Borromean windows of AABC and its parts, in soft-core wells

Particles move in the three-dimensional continuum at zero total momentum, with H = Σkᵢpᵢ² + gΣxᵢⱼ v(rᵢⱼ), p = −i∇ and v(r) = 6 exp(−(r/0.4)²) − exp(−r²). Here k = ħ²/2m is 1 for A, 1/5 for B and 1/10 for C, and x is 1.3 for AA, 1 for AB, 0.92 for AC and 0.2 for BC. Like particles are bosons. For AAB, AAC, ABC and AABC, numbered as written, bound the critical g above which H has negative spectrum. Which can be bound while none of their parts is?

Bounds are rounded outwards (lower ones down, upper ones up), which can only narrow a proved window. The table's ratios come from the printed bounds, and are also rounded outwards.

Counting nodes at zero energy shows that p² + gv first binds at g₀ ∈ [4.928, 4.9281]. So a pair binds at g₀(kᵢ + kⱼ)/x, which is in [7.581, 7.582] for AA, [5.913, 5.914] for AB, [5.892, 5.893] for AC and [7.392, 7.393] for BC.
If the kinetic energy T is at least Σaᵢⱼpᵢⱼ², with each pᵢⱼ conjugate to rᵢⱼ, then H ≥ 0 for g ≤ g₀ min(a/x). The naive shares (kᵢ + kⱼ)/(number of bodies − 1) drop each pair's overall motion, and Hall and Post's (kᵢ + kⱼ)(mᵢ + mⱼ)/Σm do not. Better still, take a simplex with squared edges Dᵢⱼ, put (Dⱼₗ − Dᵢₗ)/2Dᵢⱼ of each spectator's pₗ into pᵢⱼ, match T whenever pᵢ = −pⱼ and the rest vanish, and tune D until a is nearly proportional to x. Shares and their equations are exact rationals, used unrounded, and decimals of a/x are rounded down. In the other direction, a trial state has negative energy above g = ⟨T⟩/⟨−Σxv⟩.

AAB. For AA and AB, the naive a/x = (10/13, 3/5) gives 2.956, and Hall and Post's (0.4395, 36/35) gives only 2.165. Edges D₁₂ = 36 and D₁₃ = 25 give p₁₂ = (p₁ − p₂)/2 and p₁₃ = (p₁ − p₃)/2 − (11/50)p₂. Matching needs
a₁₂ + (648/625) a₁₃ = 2
(1/4) a₁₂ + (674/625) a₁₃ = 6/5
so T = (713/640) p₁₂² + (875/1024) (p₁₃² + p₂₃²). Now a/x ≥ (0.8569, 0.8544), and nothing binds up to 4.210.

AAC. For AA and AC, the naive a/x = (10/13, 0.5978) gives 2.945, and Hall and Post's (10/39, 1.096) gives only 1.263. Edges D₁₂ = 38 and D₁₃ = 25 give p₁₂ = (p₁ − p₂)/2 and p₁₃ = (p₁ − p₃)/2 − (13/50)p₂. Matching needs
a₁₂ + 1.1552 a₁₃ = 2
(1/4) a₁₂ + 1.0576 a₁₃ = 1.1
so T ≈ 1.098 p₁₂² + 0.7804 (p₁₃² + p₂₃²). Now a/x ≥ (0.8449, 0.8483), and nothing binds up to 4.163.

ABC. For AB, AC and BC, the naive a/x = (3/5, 0.5978, 3/4) gives 2.945, and Hall and Post's (9/20, 0.8220, 45/32) gives only 2.217. Edges D₁₂ = 59, D₁₃ = 55 and D₂₃ = 35 give p₁₂ = (p₁ − p₂)/2 − (10/59)p₃, p₁₃ = (p₁ − p₃)/2 − (12/55)p₂ and p₂₃ = (p₂ − p₃)/2 − (2/35)p₁. Matching needs
a₁₂ + 0.5158 a₁₃ + 0.3104 a₂₃ ≈ 1.2
0.4482 a₁₂ + a₁₃ + 0.1961 a₂₃ ≈ 1.1
0.1092 a₁₂ + 0.0794 a₁₃ + a₂₃ ≈ 0.3
so T ≈ 0.7800 p₁₂² + 0.7195 p₁₃² + 0.1577 p₂₃². Now a/x ≥ (0.7799, 0.7820, 0.7882), and nothing binds up to 3.843.

AABC. For AA, AB, AC and BC, the naive a/x = (20/39, 2/5, 0.3985, 1/2) gives 1.963, and Hall and Post's (0.1809, 0.4235, 0.7736, 45/34) gives only 0.891. Edges D₁₂ = 191, D₁₃ = 136, D₁₄ = 127 and D₃₄ = 73 give p₁₂ = (p₁ − p₂)/2, p₁₃ = (p₁ − p₃)/2 − (55/272)p₂ − (27/136)p₄, p₁₄ = (p₁ − p₄)/2 − (32/127)p₂ − (63/254)p₃ and p₃₄ = (p₃ − p₄)/2 − (9/146)(p₁ + p₂). Matching needs
a₁₂ + 0.9862 a₁₃ + 1.1309 a₁₄ ≈ 2
(1/4) a₁₂ + 1.0887 a₁₃ + 0.5596 a₁₄ + 0.3154 a₃₄ ≈ 1.2
(1/4) a₁₂ + 0.4880 a₁₃ + 1.0615 a₁₄ + 0.1922 a₃₄ ≈ 1.1
0.1818 a₁₃ + 0.1270 a₁₄ + a₃₄ ≈ 0.3
so T ≈ 0.7780 p₁₂² + 0.6044 (p₁₃² + p₂₃²) + 0.5535 (p₁₄² + p₂₄²) + 0.1199 p₃₄². Now a/x ≥ (0.5984, 0.6043, 0.6016, 0.5993), and nothing binds up to 2.948.

Sums of correlated Gaussians (their number and time in brackets) give upper bounds. The last column is the critical g relative to the g at which one of the cluster's pairs first binds, so it is at most 1.
cluster | critical g ≥ | ≤, small basis | ≤, large basis | ratio
AAB | 4.210 | 5.249 (8, 0.1 s) | 5.128 (32, 1.1 s) | [0.711, 0.868]
AAC | 4.163 | 5.207 (8, 0.1 s) | 5.091 (32, 1.2 s) | [0.706, 0.865]
ABC | 3.843 | 4.839 (8, 0.09 s) | 4.724 (32, 0.6 s) | [0.652, 0.802]
AABC | 2.948 | 4.029 (10, 0.2 s) | 3.923 (48, 4.1 s) | [0.500, 0.666]
AAB is bound with no bound part for 5.128 < g ≤ 5.913. AAC is bound with no bound part for 5.091 < g ≤ 5.892. ABC is bound with no bound part for 4.724 < g ≤ 5.892. AABC has negative spectrum before any pair does, but ABC is only excluded up to 3.843, so which of them binds first is undecided.